Two electrons in an elliptic quantum dot

Two electrons in a trap with frequencies 1 and 1.8 have the relative Hamiltonian H = p² + ¼[x² + 3.24y²] + λ/r on ℝ², in oscillator units, with λ = 4. E₁ ≤ E₂ ≤ … are its singlet levels that are odd in x and odd in y.

Bounds, including ρ, are rounded outwards (lower ones down, upper ones up). Gaps come from the printed numbers.

At λ = 0, the levels (i + ½) + 1.8(j + ½), with i odd and j odd, begin with 4.2 at (1, 1), 6.2 at (3, 1), 7.8 at (1, 3), 8.2 at (5, 1) and 9.8 at (3, 3). The tangent 4/r ≥ 6/2.48 − 2r²/2.48³ takes 0.5245 off each squared trap frequency, leaving modes 0.6896 and 1.6479. So E₁ ≥ 5.925 from 2.4194 + 1.5 × 0.6896 + 1.5 × 1.6479 and E₂ ≥ 7.304 from 2.4194 + 3.5 × 0.6896 + 1.5 × 1.6479.

Trial functions are rᵏ sin lθ exp(−0.325r²), with θ the angle from the x axis and |l| ≤ k ≤ D. H sends rᵏ to (l² − k²)rᵏ⁻² + λrᵏ⁻¹ + (1.3k + 1.3)rᵏ + (0.3875 − 0.56 cos²θ)rᵏ⁺², and between l = 2, 4 and 6, cos²θ has diagonal 1/2, 1/2, 1/2 and couplings 1/4 and 1/4.

Levels rise with λ, and if Eₙ₊₁ ≥ ρ, a state with mean η < ρ and variance σ² proves Eₙ ≥ η − σ²/(ρ − η). So start from E₅ ≥ 9.8, and raise λ while the Ritz value of E₄ (D = 28) stays under that.
λ | Ritz values just below η | η − σ²/(ρ − η) | from here on
4 | 6.16, 7.86, 9.47 | 9.7256 − (1.3×10⁻¹²)/(9.8 − 9.7256) | E₄ ≥ 9.725

At λ = 4, take ρ = 9.725. On the lowest three Ritz vectors, each negative eigenvalue μ of H − ρ against (H − ρ)² gives one of Lehmann's lower bounds ρ + 1/μ, from E₃ down. E₁'s gap is relative to its Coulomb shift 1.96.
D | functions | E₃ | E₂ | E₁ | σ² for E₁ | gap | time
4 | 4 | [7.52, 9.99] | [6.14, 8.44] | ≤ 6.208 | 0.16 | – | 8 ms
6 | 9 | [7.75, 9.57] | [7.20, 7.96] | [6.1603, 6.1685] | 0.022 | 0.42% | 9 ms
8 | 16 | [9.08, 9.49] | [7.836, 7.873] | [6.16462, 6.16516] | 0.0018 | 0.028% | 20 ms
12 | 36 | [9.4583, 9.4677] | [7.86209, 7.86237] | [6.1649482, 6.1649499] | 5.8×10⁻⁶ | 8.7×10⁻⁵% | 20 ms
16 | 64 | [9.467385, 9.467438] | [7.86231816, 7.86231902] | [6.164949479, 6.164949483] | 1.1×10⁻⁸ | 2.0×10⁻⁷% | 40 ms
For E₁ alone, ρ = 7.304 would have served too. E₁'s trial state has weights 0.8636, 0.1271, 0.0089, 0.0004 in l = 2, 4, 6, 8, and under 0.0001 in each other l.